Raising a lower bound a few operators at a time: 6 electrons in 5 orbitals of the molecule C=C(O)SO

The molecule C₂H₄O₂S (SMILES C=C(O)SO, with its heavy atoms numbered from the left). Bond lengths in Å: C2–S 1.79; S–O5 1.64. We keep 6 electrons in 5 localized RHF/6-31G orbitals, and freeze the other 42. Filled in the mean field: 1 = σ(S–O5), 2 = σ(C2–S), 3 = p(S). Empty: 4 = σ*(S–O5), 5 = σ*(C2–S).

Let a_p and b_p remove an up and a down electron from orbital p, and E_pq = a_p†a_q + b_p†b_q. Then H = Σ h_pq E_pq + ½ Σ (pq|rs) (E_pq E_rs − δ_qr E_ps) is defined by these rounded integrals, with h_pq = h_qp and (pq|rs) = (qp|rs) = (rs|pq). Any others are set to zero. That can drop small repulsion integrals, apart from their mean field, which we add to h. With that and the rounding, this H is only a model of the active space. Energies are in millihartree.
h11 = −3005, h22 = −2839, h33 = −2397, h44 = −2181, h55 = −1993, h12 = −121, h14 = −117, h15 = 40, h23 = 1, h24 = −42, h25 = 198, h45 = 48
(11|11) = 708, (11|22) = 333, (11|33) = 371, (11|44) = 567, (11|55) = 335, (22|22) = 618, (22|33) = 397, (22|44) = 355, (22|55) = 536, (33|33) = 476, (33|44) = 394, (33|55) = 377, (44|44) = 519, (44|55) = 352, (55|55) = 510
(12|12) = 10, (13|13) = 15, (14|14) = 154, (15|15) = 13, (23|23) = 28, (24|24) = 16, (25|25) = 133, (34|34) = 23, (35|35) = 20, (45|45) = 20
(11|12) = 20, (11|14) = −118, (11|15) = 17, (11|24) = 23, (11|25) = −64, (11|45) = −38, (22|12) = 4, (22|14) = 62, (22|15) = −29, (22|24) = 6, (22|25) = 46, (22|45) = −2, (33|12) = 9, (33|13) = −2, (33|14) = 70, (33|15) = −8, (33|25) = −72, (33|45) = 3, (44|12) = 10, (44|14) = −52, (44|15) = 13, (44|24) = 7, (44|25) = −69, (44|45) = −16, (55|14) = 50, (55|15) = −22, (55|24) = 4, (55|25) = 54, (55|45) = 2
(12|14) = 4, (12|15) = −7, (12|24) = 11, (12|25) = −13, (12|45) = −12, (13|23) = 6, (13|34) = 17, (13|35) = −5, (14|15) = −22, (14|24) = −6, (14|25) = −20, (14|45) = 20, (15|24) = −9, (15|25) = −6, (15|45) = 7, (23|34) = 5, (23|35) = −20, (24|45) = −16, (25|45) = 3, (34|35) = −4

E₀ is the lowest energy of this finite-basis H for 6 electrons with total spin 0. ⟨H⟩ is linear in the moments γ_pq = ⟨E_pq⟩ and Γ(pq|rs) = ⟨E_pq E_rs⟩ − δ_qr γ_ps, the spin-free one- and two-electron reduced density matrices (RDMs). As H is real, we can take the state to be real, with γ_pq = γ_qp and Γ(pq|rs) = Γ(rs|pq) = Γ(qp|sr). Minimizing ⟨H⟩ over all values of the moments that meet a chosen set of necessary conditions is a semidefinite program, and gives a lower bound (the variational 2-RDM method, or bootstrap).

Our operators are the excitations E_pq, the triplet excitations M_pq = √6 b_p†a_q, the singlet pairs S_pq = b_q a_p + b_p a_q, the triplet pairs T_pq = √6 a_q a_p, the hole pairs S† and T†, and c_p = √2 a_p and c†. The square roots only clear fractions. Averaging a state over all directions of its spin leaves γ and Γ unchanged, so we always do so, for trial states too. Then γ and Γ determine the averages of our operators' products. Normal ordering gives
⟨E_pq†E_rs⟩ = δ_pr γ_qs + Γ(qp|rs)
⟨M_pq†M_rs⟩ = 3δ_pr γ_qs − Γ(qp|rs) − 2Γ(qs|rp)
⟨S_pq†S_rs⟩ = Γ(pr|qs) + Γ(ps|qr)
⟨T_pq†T_rs⟩ = Γ(pr|qs) − Γ(ps|qr)
For holes, add 2δ_pq w_rs + 2δ_rs w_pq − δ_ps w_rq − δ_rq w_ps to each Γ(pq|rs), where w = δ − γ.

The N-representability conditions that we impose are:
- Sum rules, two for the number of electrons and one for the total spin: Σ γ_pp = 6, Σ_r Γ(pq|rr) = 5γ_pq and Σ_r Γ(pr|rq) = −γ_pq.
- Box bounds: 0 ≤ γ_pp ≤ 2, 0 ≤ Γ(pp|qq) ≤ 4, and any other γ is within ±1 and Γ within ±2.
- ⟨A†A⟩ ≥ 0 for each single operator A above.
- The square O†O has ⟨O†O⟩ ≥ 0 for every real combination O of the operators in a chosen basis, so that their moment matrix ⟨A†B⟩ is positive semidefinite. It has a block for each type of operator, and the constant 1 counts as type E. Complete blocks give the P (S, T), Q (S†, T†) and G (E, M) conditions.

This H is small enough to diagonalize, so we do that first. To make a trial state, we take the main kets of the exact lowest state, and optimize and round their amplitudes. This trial state, which we don't normalize, gives an upper bound. In its kets, pq creates the singlet pair a_p†b_q† + a_q†b_p†, and pp creates a_p†b_p†.
ψ = 500|11 22 33⟩ − 48|22 33 44⟩ − 43|11 33 55⟩ − 12|11 22 44⟩ − 8|11 22 55⟩ + 6|22 33 45⟩ − 5|12 33 44⟩ − 4|11 33 44⟩ − 4|12 33 45⟩ − 4|12 33 55⟩ + 4|33 44 55⟩ + 3|14 22 33⟩ − 3|22 33 55⟩ + 2|14 25 33⟩
Its energy is U ≈ −10410.810, and its correlation energy, counted from its first ket, is 29. The orbitals hold 1.98, 1.98, 2.00, 0.02 and 0.02 electrons. By the gap we mean U minus the lower bound, and by a gain or loss a rise or fall of the lower bound. We also solve with complete blocks beforehand, and use that bound and E₀ to judge our progress and decide when to stop.

We start with the operators that come nearest to annihilating ψ, those whose ⟨A†A⟩ in ψ is under 0.5 times its average over all states with this number and spin:
Block E: all but the constant, E11, E22, E33, E41, E42, E43, E51, E52 and E53
Block M: all but M41, M42, M43, M51, M52 and M53
Block S: all but S11, S12, S13, S22, S23 and S33
Block S†: all but S44†, S45† and S55†
Block T: all but T12, T13 and T23
Block T†: all but T45†
Block c: c4, c5
Block c†: c1†, c2†, c3†
The bound is then −11376.

At each step we look for single operators or small groups that would rule out the current minimizer, and shortlist them, mainly by cheap estimates that use ψ. We try each candidate by solving again, and keep the one that raises the bound most per operator. Those that we show or work through are picked afterwards: the winner, and a sample that favours large gains and violations. Choices are made before rounding, and ties or very near ties are broken arbitrarily. Gains, losses and computed bounds follow from the rounded gaps, so a very small gain or loss shows as zero. Moments, matrix entries, weights and other diagnostics are each rounded from unrounded values, so they can disagree in the last digits, or show as zero when small. Numbers are computed in floating point unless they are called proved. Proved bounds are rounded outwards, and the windows between them come from the printed numbers, as do percentages. By the minimizer we mean the optimal moments, taken near their analytic centre if they aren't unique.

The dual solution is a certificate: it writes ⟨H⟩ as the bound plus nonnegative terms, such as weighted squares. A term's slack is its value in ψ, so the slacks add up to the gap and show where the bound, or ψ, falls short. In a tight certificate, an operator's square can therefore have a large weight only if the operator nearly annihilates ψ. A certificate's split into squares isn't unique, so squares that we quote in different places can come from different splits.

Step 1. The gap is 965. We try 38 candidates, and show 13.
(a) The minimizer has Γ(14|15) = 2 (0.02 in ψ; coefficient −44 in ⟨H⟩, counting every term with this moment), Γ(14|14) = −2 (−0.19 in ψ; coefficient 154 in ⟨H⟩), γ11 = 2, γ44 = 0, γ45 = 0, γ55 = 0, Γ(14|41) = 0, Γ(14|51) = 0 and Γ(15|51) = 0. For O = E14 − E15 + E41,
⟨O†O⟩ = [γ44 + Γ(14|41)] + [γ55 + Γ(15|51)] + [γ11 + Γ(14|41)] − 2[γ45 + Γ(14|51)] + 2Γ(14|14) − 2Γ(14|15) = 0.00 + 0.00 + 2.00 + 0.00 − 4.00 − 4.00 = −6.00, against 1.6 in ψ.
Adding E41 would constrain Γ(14|14), Γ(14|15), Γ(14|25) and Γ(14|24), whose box-bound terms have slack 279 + 87 + 79 + 24 = 469. It gains 476.
(b) The minimizer has Γ(15|15) = −2 (−0.01 in ψ; coefficient 13 in ⟨H⟩) and Γ(14|15) = 2 (0.02 in ψ; coefficient −44 in ⟨H⟩). For A = M14, B = M15 and C = M51,
⟨A†A⟩ = 3γ44 − 2Γ(11|44) − Γ(14|41) = 0
⟨A†B⟩ = 3γ45 − 2Γ(11|45) − Γ(14|51) = 0, ⟨B†B⟩ = 3γ55 − 2Γ(11|55) − Γ(15|51) = 0
⟨A†C⟩ = −3Γ(14|15) = −6, ⟨B†C⟩ = −3Γ(15|15) = 6, ⟨C†C⟩ = 3γ11 − 2Γ(11|55) − Γ(15|51) = 6
So O = A − B + C has ⟨O†O⟩ = −18, against 5.8 in ψ.
Adding M51 would constrain Γ(14|15), Γ(14|25), Γ(15|24), Γ(15|15) and Γ(15|25), whose box-bound terms have slack 87 + 79 + 36 + 26 + 24 = 252. It gains 252.
Gains from other candidates: the constant → 8; E11 and E52 → 355; E53 → 59; M41 → 463; S11 → 397; S12 → 127; S33 → 101; S44† → 398; T13 → 4; T23 → 4; c4† → 4.
We keep E41, which moves an electron from σ(S–O5) to σ*(S–O5). To see why E14 and E41 go together, note that E14|22 33 44⟩ = E41|11 22 33⟩. These kets have amplitudes −48 and 500 in ψ, so they cancel in E14 + 0.096 E41. Its square averages to 0.0011 in ψ, against 0.019 for E14 alone. The new certificate has E41 in the square of E14 − 0.29 E15 − 0.26 E25 + 0.2 E41 + …, with weight 391, and its cross terms with E41 supply all of the coefficient 154 of Γ(14|14) in ⟨H⟩.

Step 2. The gap is 489. We try 29 candidates, and show 11.
Slack in each block or other part of the certificate, leaving out any that rounds to zero: box bounds 463, E 12, M 6, S 2, S† 6.
Terms with most slack, taking at most one from each block: 133(2 + Γ(25|25)) has 243.
(a) The minimizer has Γ(15|25) = 2 (0.02 in ψ; coefficient −12 in ⟨H⟩) and Γ(25|25) = −2 (−0.17 in ψ; coefficient 133 in ⟨H⟩). For A = M15, B = M25 and C = M52,
⟨A†A⟩ = 3γ55 − 2Γ(11|55) − Γ(15|51) = 0.00
⟨A†B⟩ = −2Γ(12|55) − Γ(15|52) = 0.00, ⟨B†B⟩ = 3γ55 − 2Γ(22|55) − Γ(25|52) = 0.00
⟨A†C⟩ = −3Γ(15|25) = −6, ⟨B†C⟩ = −3Γ(25|25) = 6, ⟨C†C⟩ = 3γ22 − 2Γ(22|55) − Γ(25|52) = 5.98
So O = A − B + C has ⟨O†O⟩ = −18, against 4.9 in ψ.
Adding M52 would constrain Γ(25|25), Γ(15|24), Γ(15|25) and Γ(25|33), whose box-bound terms have slack 243 + 36 + 24 + 2 = 305. It gains 302.
(b) The minimizer has Γ(15|15) = −2 (−0.01 in ψ; coefficient 13 in ⟨H⟩). For A = M15 and B = M51,
⟨A†A⟩ = 3γ55 − 2Γ(11|55) − Γ(15|51) = 0.00
⟨A†B⟩ = −3Γ(15|15) = 6, ⟨B†B⟩ = 3γ11 − 2Γ(11|55) − Γ(15|51) = 5.89
So O = A − 0.6B has ⟨O†O⟩ = −5.1, against 2.1 in ψ.
Adding M51 would constrain Γ(15|24), Γ(15|15) and Γ(15|25), whose box-bound terms have slack 36 + 26 + 24 = 86. It gains 86.
(c) The minimizer has Γ(15|15) = −2 (−0.01 in ψ; coefficient 13 in ⟨H⟩), Γ(35|35) = −2 (−0.03 in ψ; coefficient 20 in ⟨H⟩), γ11 = 1.97, γ33 = 2.00, γ55 = 0.00, Γ(11|11) = 1.94, Γ(13|13) = 0.00, Γ(33|33) = 2.00 and Γ(55|55) = 0.00. For O = S11† + S33† + S55†,
⟨O†O⟩ = [4 − 4γ11 + 2Γ(11|11)] + [4 − 4γ33 + 2Γ(33|33)] + [4 − 4γ55 + 2Γ(55|55)] + 4Γ(13|13) + 4Γ(15|15) + 4Γ(35|35) = 0.00 + 0.00 + 4.00 + 0.00 − 8.00 − 8.00 = −12.00, against 3.9 in ψ.
Adding S55† would constrain Γ(25|25), Γ(35|35), Γ(15|15) and Γ(15|25), whose box-bound terms have slack 243 + 39 + 26 + 24 = 332. It gains 337.
Gains from other candidates: the constant → 2; E22 → 2; E43 → 59; E52 → 266; S22 → 275; S44† → 88; T23 → 1; T45† → 32.
We keep S55†, which puts a singlet pair into σ*(C2–S). Note that S22†|11 33 55⟩ = S55†|11 22 33⟩. These kets have amplitudes −43 and 500 in ψ, so they cancel in S22† + 0.086 S55†. Its square averages to 0.00028 in ψ, against 0.030 for S22† alone. The new certificate has S55† in the square of S22† + 0.15 S33† + 0.13 S55† + 0.1 S11† + …, with weight 260, and its cross terms with S55† supply all of the coefficient 133 of Γ(25|25) in ⟨H⟩.

In tables, O combines the new operators, and perhaps some already in the basis, so that its square has a negative average at the minimizer.

Step 3. The gap is 151.9. We try 24 candidates, and show 9.
Slack by part: box bounds 128, E 12, M 4, S 2, S† 6.
Terms with most slack: 23(2 + Γ(34|34)) has 45; 18(2 − Γ(15|24)) has 36; 16(2 + Γ(24|24)) has 32.
The off-diagonal moments that lower the minimizer's energy most, relative to ψ, are Γ(34|34) = −2 (−0.05 in ψ; coefficient 23 in ⟨H⟩), Γ(15|24) = 2 (0.01 in ψ; coefficient −18 in ⟨H⟩) and Γ(24|24) = −2 (−0.02 in ψ; coefficient 16 in ⟨H⟩).
The minimizer has Γ(34|35) = 2 (0.00 in ψ; coefficient −8 in ⟨H⟩), γ33 = 2.00, γ55 = 0.03, Γ(34|43) = −0.04 and Γ(35|53) = −0.03. For O = E35 − 0.6 E43,
⟨O†O⟩ = [γ55 + Γ(35|53)] + 0.36[γ33 + Γ(34|43)] − 1.2Γ(34|35) = 0.00 + 0.71 − 2.40 = −1.69, against 0.71 in ψ.
Adding E43 would constrain Γ(34|34) and Γ(34|35), whose box-bound terms have slack 45 + 16 = 61. It gains 58.8.
Other candidates:
add | O | ⟨O†O⟩ | in ψ | gain
E42 | E24 + 0.6 E42 | −1.7 | 0.69 | 65.3
E51 | E24 − 0.6 E51 | −1.7 | 0.70 | 35.2
M42 | M24 − 0.6 M42 | −5.1 | 2.1 | 64.4
M43 | M34 − 0.6 M43 | −5.1 | 2.0 | 59.8
M53 | M34 + 0.6 M53 | −5.1 | 2.1 | 15.8
S11 | S44 + 0.2 S11 | −0.12 | 0.046 | 8.4
S33 | S44 + 0.6 S33 | −3.4 | 1.4 | 59.7
S44† | S33† + 0.6 S44† | −3.4 | 1.3 | 87.1
We keep S44†, which puts a singlet pair into σ*(S–O5). Note that S11†|22 33 44⟩ = S44†|11 22 33⟩. These kets have amplitudes −48 and 500 in ψ, so they cancel in S11† + 0.096 S44†. Its square averages to 0.0013 in ψ, against 0.038 for S11† alone. The new certificate has S44† in the square of S11† + 0.28 S33† − 0.22 S14† + 0.12 S44† + …, with weight 170, and its cross terms with S44† supply all of the coefficient 23 of Γ(34|34) in ⟨H⟩.

Step 4. The gap is 64.8. We try 22 candidates, and show 9.
Terms with most slack: 18(2 − Γ(15|24)) has 36; 8.0(2 − Γ(34|35)) has 16.
Off the diagonal, the energy is lowered most by Γ(15|24) = 2 (0.01 in ψ; coefficient −18 in ⟨H⟩), Γ(34|35) = 2 (0.00 in ψ; coefficient −8 in ⟨H⟩) and γ25 = −0.028 (0.000 in ψ; coefficient 396 in ⟨H⟩).
The minimizer has Γ(15|24) = 2 (0.01 in ψ; coefficient −18 in ⟨H⟩). For A = T12† and B = T45†,
⟨A†A⟩ = 6 − 3γ11 − 3γ22 + Γ(11|22) − Γ(12|21) = 0.01
⟨A†B⟩ = Γ(14|25) − Γ(15|24) = −1.77, ⟨B†B⟩ = 6 − 3γ44 − 3γ55 + Γ(44|55) − Γ(45|54) = 5.83
So O = A + 0.3B has ⟨O†O⟩ = −0.53, against 0.54 in ψ.
Adding T45† would constrain Γ(15|24), whose box-bound term has slack 36. It gains 24.7.
Other candidates:
add | O | ⟨O†O⟩ | in ψ | gain
E42 | E15 − 0.6 E42 | −1.7 | 0.70 | 34.3
E51 | E24 − 0.6 E51 | −1.7 | 0.70 | 35.4
M41 | M25 + 0.5 M41 | −2.7 | 1.5 | 35.2
M42 | M15 + 0.4 M42 | −1.0 | 0.89 | 34.3
M43 | M35 + 0.6 M43 | −5.1 | 2.1 | 15.6
M53 | M34 + 0.6 M53 | −5.1 | 2.1 | 15.5
S12 | S45 − 0.7 S12 | −2.1 | 0.91 | 35.1
S45† | S33† − 0.8 S45† | −5.1 | 1.3 | 56.1
We keep S45†, which puts a singlet pair into σ*(S–O5) and σ*(C2–S).

If a square averages to −v at the minimizer, forcing it up to zero should raise the bound by about kv²/2, where k is its stiffness. A new operator often gains more than that, since it allows other squares too. One extra solve gives the stiffness of every square: 1/k = gᵀ(∇²Φ)⁻¹g, where g is the gradient of that average with respect to the independent moments, and Φ = −μ Σ log det is the interior-point solver's barrier, summed over the blocks and scalar inequalities, at the central path's point with μ = gap/200. These estimates can be a poor guide, so we leave them out at steps where box bounds account for much of the gap, and out of a step's table, or its set of worked examples, if that has an estimate far above the gap.

Step 5. The gap is 8.67. We try 22 candidates, and show 9.
(a) The minimizer has γ25 = −0.021 (0.000 in ψ; coefficient 396 in ⟨H⟩) and Γ(14|25) = 0.21 (0.03 in ψ; coefficient −40 in ⟨H⟩). For A = T12†, B = T15† and C = T45†,
⟨A†A⟩ = 6 − 3γ11 − 3γ22 + Γ(11|22) − Γ(12|21) = 0.0194
⟨A†B⟩ = −3γ25 + Γ(11|25) − Γ(12|51) = 0.0135, ⟨B†B⟩ = 6 − 3γ11 − 3γ55 + Γ(11|55) − Γ(15|51) = 0.054
⟨A†C⟩ = Γ(14|25) − Γ(15|24) = 0.321, ⟨B†C⟩ = −3γ14 + Γ(14|55) − Γ(15|54) = −0.06, ⟨C†C⟩ = 6 − 3γ44 − 3γ55 + Γ(44|55) − Γ(45|54) = 5.86
So O = A − 0.3B − 0.06C has ⟨O†O⟩ = −0.0034, against 0.023 in ψ.
Adding T45† would give the enlarged matrix the lowest eigenvalue −0.0050, whose eigenvector's square has stiffness 1900, which suggests a gain of 0.02. It gains 0.05.
(b) The minimizer has Γ(14|25) = 0.21 (0.03 in ψ; coefficient −40 in ⟨H⟩). For A = E14, B = E25, C = E41 and D = E52,
⟨A†A⟩ = γ44 + Γ(14|41) = 0.025
⟨A†B⟩ = Γ(14|52) = −0.023, ⟨B†B⟩ = γ55 + Γ(25|52) = 0.025
⟨A†C⟩ = Γ(14|14) = −0.21, ⟨B†C⟩ = Γ(14|25) = 0.21, ⟨C†C⟩ = γ11 + Γ(14|41) = 1.97
⟨A†D⟩ = Γ(14|25) = 0.21, ⟨B†D⟩ = Γ(25|25) = −0.22, ⟨C†D⟩ = Γ(14|52) = −0.02, ⟨D†D⟩ = γ22 + Γ(25|52) = 1.97
So O = A − B + 0.2C − 0.2D has ⟨O†O⟩ = −0.085, against 0.035 in ψ.
Adding E52 would give eigenvalue −0.043 and stiffness 3700, so we expect 3.4. It gains 2.81.
Gains from other candidates: the constant → 0.13; E22 → 0.11; M41 → 0.73; M42 → 0.10; M53 → 0.01; S22 → 1.76; S33 → 0.03.
We keep E52, which moves an electron from σ(C2–S) to σ*(C2–S). Note that E25|11 33 55⟩ = E52|11 22 33⟩. These kets have amplitudes −43 and 500 in ψ, so they cancel in E25 + 0.086 E52. Its square averages to 0.00065 in ψ, against 0.015 for E25 alone. The new certificate has E52 in the square of E25 + 0.23 E55 − 0.21 E14 + 0.11 E52 + …, with weight 216, and its cross terms with E52 supply 48 of the coefficient 133 of Γ(25|25) in ⟨H⟩.

Step 6. The gap is 5.86. We try 22 candidates, and show 9.
Slack by part: E 2.0, M 1.6, S 0.4, S† 1.6, T† 0.3.
(a) The minimizer has Γ(44|44) = 0.010 (0.020 in ψ), Γ(14|14) = −0.211 (−0.190 in ψ; coefficient 154 in ⟨H⟩) and Γ(11|11) = 1.97. For O = S44 + 0.1 S11,
⟨O†O⟩ = 2Γ(44|44) + 0.02Γ(11|11) + 0.4Γ(14|14) = 0.020 + 0.039 − 0.084 = −0.025, against 0.0034 in ψ.
Adding S11 would give eigenvalue −0.033 and stiffness 2300, so we expect 1.3. It gains 1.31.
(b) The minimizer has Γ(15|54) = −0.016 (0.000 in ψ; coefficient 14 in ⟨H⟩). For A = E15, B = E45 and C = E42,
⟨A†A⟩ = γ55 + Γ(15|51) = 0.0093
⟨A†B⟩ = Γ(15|54) = −0.0160, ⟨B†B⟩ = γ55 + Γ(45|54) = 0.0318
⟨A†C⟩ = Γ(15|24) = 0.066, ⟨B†C⟩ = γ25 + Γ(24|45) = 0.001, ⟨C†C⟩ = γ22 + Γ(24|42) = 1.96
So O = A + 0.5B − 0.03C has ⟨O†O⟩ = −0.0010, against 0.0061 in ψ.
Adding E42 would give eigenvalue −0.0023 and stiffness 30000, so we expect 0.08. It gains 0.12.
Gains from other candidates: E11 and E22 → 2.01; E11 and E33 → 0.72; M41 → 0.41; M43 → 0.01; M52 → 0.26; S22 → 1.31; T45† → 0.04.
We keep S11, which takes a singlet pair from σ(S–O5). Note that S44|22 33 44⟩ = S11|11 22 33⟩. These kets have amplitudes −48 and 500 in ψ, so they cancel in S44 + 0.096 S11. Its square averages to 0.0033 in ψ, against 0.040 for S44 alone. The new certificate has S11 in the square of S44 − 0.96 S14 − 0.32 S45 + 0.11 S11 + …, with weight 49, and its cross terms with S11 supply −7.0 of the coefficient −44 of Γ(14|15) in ⟨H⟩.

Step 7. The gap is 4.55. We try 23 candidates, and show 8.
Terms with most slack: the square of S12† + 0.36 S33† + 0.28 S11† − 0.24 S15† + … with weight 94 has 1.0; the square of E25 + 0.29 E55 + 0.24 E21 − 0.18 E12 + … with weight 118 has 0.6.
(a) The minimizer has Γ(11|44) = 0.012 (0.003 in ψ) and Γ(15|24) = 0.11 (0.01 in ψ; coefficient −18 in ⟨H⟩). For A = M14, B = M22, C = M25 and D = M41,
⟨A†A⟩ = 3γ44 − 2Γ(11|44) − Γ(14|41) = 0.0624
⟨A†B⟩ = −2Γ(12|24) − Γ(14|22) = −0.0054, ⟨B†B⟩ = 3γ22 − 3Γ(22|22) = 0.002
⟨A†C⟩ = −2Γ(12|54) − Γ(14|52) = −0.0077, ⟨B†C⟩ = 3γ25 − 3Γ(22|25) = 0.002, ⟨C†C⟩ = 3γ55 − 2Γ(22|55) − Γ(25|52) = 0.057
⟨A†D⟩ = −3Γ(14|14) = 0.591, ⟨B†D⟩ = −2Γ(12|24) − Γ(14|22) = −0.005, ⟨C†D⟩ = −Γ(14|25) − 2Γ(15|24) = −0.264, ⟨D†D⟩ = 3γ11 − 2Γ(11|44) − Γ(14|41) = 5.92
So O = A + 0.6B − 0.4C − 0.1D has ⟨O†O⟩ = −0.0086, against 0.013 in ψ.
Adding M41 would give eigenvalue −0.011 and stiffness 2200, so we expect 0.13. It gains 0.30.
(b) The minimizer has Γ(25|25) = −0.196 (−0.170 in ψ; coefficient 133 in ⟨H⟩), Γ(25|55) = −0.004 (0.000 in ψ; coefficient 108 in ⟨H⟩), Γ(22|22) = 1.98, Γ(22|25) = −0.01, Γ(22|55) = 0.002, Γ(25|52) = 0.001 and Γ(55|55) = 0.014. For O = S55 + 0.5 S25 + 0.1 S22,
⟨O†O⟩ = 2Γ(55|55) + 0.25[Γ(22|55) + Γ(25|52)] + 0.02Γ(22|22) + 2Γ(25|55) + 0.4Γ(25|25) + 0.2Γ(22|25) = 0.0280 + 0.0008 + 0.0396 − 0.0080 − 0.0784 − 0.0020 = −0.0200, against 0.0029 in ψ.
Adding S22 would give eigenvalue −0.020 and stiffness 3200, so we expect 0.64. It gains 0.99.
Gains from other candidates: the constant and E22 → 0.92; E11, E22 and E33 → 1.01; M41 and M52 → 1.37; M42 → 0.09; M52 → 0.69; T45† → 0.07.
We keep S22, which takes a singlet pair from σ(C2–S).

Step 8. The gap is 3.56. We try 18 candidates, and show 7.
(a) The minimizer has Γ(15|24) = 0.14 (0.01 in ψ; coefficient −18 in ⟨H⟩). For A = M14, B = M25 and C = M41,
⟨A†A⟩ = 3γ44 − 2Γ(11|44) − Γ(14|41) = 0.061
⟨A†B⟩ = −2Γ(12|54) − Γ(14|52) = 0.000, ⟨B†B⟩ = 3γ55 − 2Γ(22|55) − Γ(25|52) = 0.054
⟨A†C⟩ = −3Γ(14|14) = 0.588, ⟨B†C⟩ = −Γ(14|25) − 2Γ(15|24) = −0.31, ⟨C†C⟩ = 3γ11 − 2Γ(11|44) − Γ(14|41) = 5.93
So O = A − 0.6B − 0.13C has ⟨O†O⟩ = −0.021, against 0.027 in ψ.
Adding M41 would give eigenvalue −0.018 and stiffness 1800, so we expect 0.29. It gains 0.65.
(b) The minimizer has Γ(15|24) = 0.14 (0.01 in ψ; coefficient −18 in ⟨H⟩). For A = M14, B = M25, C = M41 and D = M52,
⟨A†A⟩ = 3γ44 − 2Γ(11|44) − Γ(14|41) = 0.061
⟨A†B⟩ = −2Γ(12|54) − Γ(14|52) = 0.000, ⟨B†B⟩ = 3γ55 − 2Γ(22|55) − Γ(25|52) = 0.054
⟨A†C⟩ = −3Γ(14|14) = 0.59, ⟨B†C⟩ = −Γ(14|25) − 2Γ(15|24) = −0.31, ⟨C†C⟩ = 3γ11 − 2Γ(11|44) − Γ(14|41) = 5.93
⟨A†D⟩ = −Γ(14|25) − 2Γ(15|24) = −0.31, ⟨B†D⟩ = −3Γ(25|25) = 0.56, ⟨C†D⟩ = −2Γ(12|54) − Γ(14|52) = 0.00, ⟨D†D⟩ = 3γ22 − 2Γ(22|55) − Γ(25|52) = 5.94
So O = A − B − 0.1C + 0.1D has ⟨O†O⟩ = −0.12, against 0.001 in ψ.
Adding M41 and M52 would give eigenvalue −0.073 and stiffness 490, so we expect 1.3. They gain 1.36, and separately they gain 0.65 and 0.58.
Gains from other candidates: M42 → 0.06; M52 → 0.58; M53 → 0.01; S12 → 0.05; S33 → 0.50.
We keep M41 and M52. The new certificate has M52 in the square of M25 − 0.6 M22 − 0.46 M11 − 0.1 M52 + …, with weight 38, and its cross terms with M52 supply 22 of the coefficient 133 of Γ(25|25) in ⟨H⟩.

Step 9. The gap is 2.197. We try 16 candidates.
Slack by part: E 0.68, M 0.27, S 0.39, S† 0.53, T† 0.33.
Terms with most slack: the square of E14 + 0.9 E21 + 0.72 E45 − 0.7 E54 + … with weight 21 has 0.44; the square of S33† + 0.4 S22† + 0.29 S25† + 0.25 S11† + … with weight 106 has 0.27; the square of S55 + 0.69 S44 + 0.48 S25 − 0.44 S14 + … with weight 41 has 0.26.
As a check, we then solve for each operator not yet in block E, with these gains: the constant → 0.085; E11 → 0.088; E22 → 0.085; E33 → 0.081; E42 → 0.080; E43 → 0.003; E51 → 0.142; E53 → 0.013.
And for each not yet in block M: M42 → 0.105; M43 → 0.003; M51 → 0.210; M53 → 0.001.
And for each not yet in block S: S12 → 0.160; S13 → 0.000; S23 → 0.000; S33 → 0.414.
And for each not yet in block T†: T45† → 0.072.
The best of these is also the best of our candidates. We keep S33, which takes a singlet pair from p(S).

Step 10. The gap is 1.783. We try 17 candidates, and show 9.
(a) The minimizer has Γ(25|25) = −0.179 (−0.170 in ψ; coefficient 133 in ⟨H⟩) and Γ(15|25) = 0.027 (0.016 in ψ; coefficient −12 in ⟨H⟩). For A = S55, B = S22, C = S12 and D = S33,
⟨A†A⟩ = 2Γ(55|55) = 0.03442
⟨A†B⟩ = 2Γ(25|25) = −0.3573, ⟨B†B⟩ = 2Γ(22|22) = 3.964
⟨A†C⟩ = 2Γ(15|25) = 0.053, ⟨B†C⟩ = 2Γ(12|22) = 0.00, ⟨C†C⟩ = Γ(11|22) + Γ(12|21) = 1.97
⟨A†D⟩ = 2Γ(35|35) = −0.086, ⟨B†D⟩ = 2Γ(23|23) = 0.01, ⟨C†D⟩ = 2Γ(13|23) = 0.00, ⟨D†D⟩ = 2Γ(33|33) = 4.00
So O = A + 0.09B − 0.03C + 0.02D has ⟨O†O⟩ = −0.0010, against 0.00075 in ψ.
Adding S12 would give eigenvalue −0.0037 and stiffness 18000, so we expect 0.12. It gains 0.155.
(b) The minimizer has γ55 = 0.0180 (0.0162 in ψ) and γ24 = −0.029 (0.000 in ψ; coefficient −84 in ⟨H⟩). For A = T25†, B = T15† and C = T45†,
⟨A†A⟩ = 6 − 3γ22 − 3γ55 + Γ(22|55) − Γ(25|52) = 0.0011
⟨A†B⟩ = −3γ12 + Γ(12|55) − Γ(15|52) = −0.0074, ⟨B†B⟩ = 6 − 3γ11 − 3γ55 + Γ(11|55) − Γ(15|51) = 0.05
⟨A†C⟩ = −3γ24 + Γ(24|55) − Γ(25|54) = 0.086, ⟨B†C⟩ = −3γ14 + Γ(14|55) − Γ(15|54) = −0.05, ⟨C†C⟩ = 6 − 3γ44 − 3γ55 + Γ(44|55) − Γ(45|54) = 5.89
So O = A + 0.1B − 0.01C has ⟨O†O⟩ = −0.00091, against 0.0015 in ψ.
Adding T45† would give eigenvalue −0.0011 and stiffness 40000, so we expect 0.024. It gains 0.057.
Gains from other candidates: E11 → 0.081; E11 and E22 → 0.289; E33 → 0.080; E42 → 0.078; E53 → 0.011; M42 → 0.093; M51 → 0.134.
We keep S12, which takes a singlet pair from σ(S–O5) and σ(C2–S).

Step 11. The gap is 1.628. We try 17 candidates, and show 7.
Terms with most slack: the square of E45 + 0.96 E21 − 0.87 E54 − 0.86 E12 + … with weight 19 has 0.58; the square of T25† + 0.82 T14† + 0.14 T24† − 0.04 T15† + … with weight 80 has 0.18.
add | lowest eigenvector of the enlarged matrix | eigenvalue −v | eigenvector's square in ψ | k | kv²/2 | gain
E11, E22 | 0.4 E21 − 0.4 E54 − 0.4 E12 + 0.4 E45 + … | −0.0014 | 0.0041 | 160000 | 0.16 | 0.226
E11, E51 | 0.8 E14 + 0.5 E25 − 0.2 E15 − 0.1 E45 + … | −0.0011 | 0.00065 | 210000 | 0.13 | 0.195
E33 | 0.8 E14 + 0.4 E25 − 0.2 E15 − 0.013 E33 + … | −0.00056 | 0.00091 | 200000 | 0.031 | 0.061
E43 | 0.6 E35 − 0.5 E31 + 0.4 E32 − 0.009 E43 + … | −0.000044 | 0.00048 | 65000 | <0.001 | 0.001
M42 | 0.7 M14 + 0.6 M44 − 0.4 M22 + 0.02 M42 + … | −0.0016 | 0.0025 | 19000 | 0.024 | 0.053
M51 | 0.7 M14 + 0.5 M25 + 0.2 M24 + 0.022 M51 + … | −0.0020 | 0.00042 | 29000 | 0.058 | 0.089
T45† | T25† + 0.1 T15† − 0.1 T14† − 0.01 T45† + … | −0.00063 | 0.0014 | 66000 | 0.013 | 0.037
We keep E11 and E22. The sum E22 + E55 counts the electrons in σ(C2–S) and σ*(C2–S) together, and that number fluctuates much less than its parts: its variance is 0.0020 in ψ, against 0.030 for E22 alone. The new certificate has E22 in the square of E11 − E22 − 0.95 E54 − 0.95 E55 + …, with weight 22.

Step 12. The gap is 1.402. We try 11 candidates, and show 7.
Slack by part: E 0.63, M 0.22, S 0.10, S† 0.21, T† 0.24.
add | eigenvector | −v | in ψ | k | kv²/2 | gain
1 | 0.4 E22 + 0.4 E55 − 0.3 E21 − 0.5 + … | −0.00017 | 0.0016 | 1900000 | 0.027 | 0.037
E33 | 0.5 E22 + 0.4 E55 − 0.3 E21 − 0.2 E33 + … | −0.00028 | 0.0021 | 520000 | 0.020 | 0.037
E51 | 0.8 E14 + 0.5 E25 − 0.2 E15 − 0.02 E51 + … | −0.00066 | 0.00016 | 430000 | 0.094 | 0.133
M42 | 0.6 M44 + 0.6 M14 − 0.4 M22 + 0.02 M42 + … | −0.0017 | 0.0022 | 18000 | 0.026 | 0.051
M51 | 0.7 M14 + 0.5 M25 + 0.3 M44 + 0.021 M51 + … | −0.0017 | 0.00044 | 39000 | 0.056 | 0.078
M53 | 0.9 M35 − 0.4 M31 + 0.2 M32 − 0.019 M53 + … | −0.00046 | 0.00057 | 10000 | 0.001 | 0.001
T45† | T25† + 0.09 T15† + 0.04 T24† − 0.01 T45† + … | −0.00058 | 0.0015 | 71000 | 0.012 | 0.029
We keep E51, which moves an electron from σ(S–O5) to σ*(C2–S).

With 14 operators added, the bound is −10412.079 and the gap is 1.269. We stop here, because little is left to gain in this way.

To judge what completing one block would gain, we can add up kv²/2 over the negative eigenvectors that it would have at the last minimizer:
block | lowest eigenvalue | Σ kv²/2 | gain
E | −0.0011 | 0.084 | 0.152
M | −0.0023 | 0.10 | 0.157
S | −0.0000022 | <0.001 | 0.000
T | 0.0017 | 0 | 0.000
T† | −0.00043 | 0.010 | 0.023
Completing every block, which gives all of P, Q and G, would leave a gap of 0.984. Adding the T1 and T2 conditions as well, ⟨O†O + OO†⟩ ≥ 0 for every cubic O, would leave 0.109.

The sum-of-squares certificate for the conditions that we chose, rounded to rational numbers and verified in exact arithmetic, proves E₀ ≥ −10412.079. These are some of its main squares:
weight | operator | slack
331 | E14 − 0.18 E15 + 0.1 E41 − 0.1 E25 + … | 0.09
232 | E25 − 0.13 E15 + 0.09 E52 − 0.03 E24 + … | 0.02
133 | S11† − 0.45 S14† + 0.1 S44† + 0.09 S22† + … | 0.04
73 | M25 − 0.41 M55 − 0.26 M22 − 0.14 M14 + … | 0.09
61 | S55 + 0.3 S25 + 0.21 S44 + 0.1 S14 + … | 0.04
48 | S44 − 0.41 S14 − 0.37 S45 − 0.26 S25 + … | 0.05
Since E14 puts an electron into the nearly full σ(S–O5), it nearly annihilates ψ, and its square averages to only 0.019 there.

With the trial state, we have proved −10412.079 ≤ E₀ ≤ −10410.809, a window of 1.270, or 4.4% of ψ's correlation energy. Our earlier diagonalization gave E₀ ≈ −10410.919, so the lower bound is off by 1.160 and the upper by 0.110.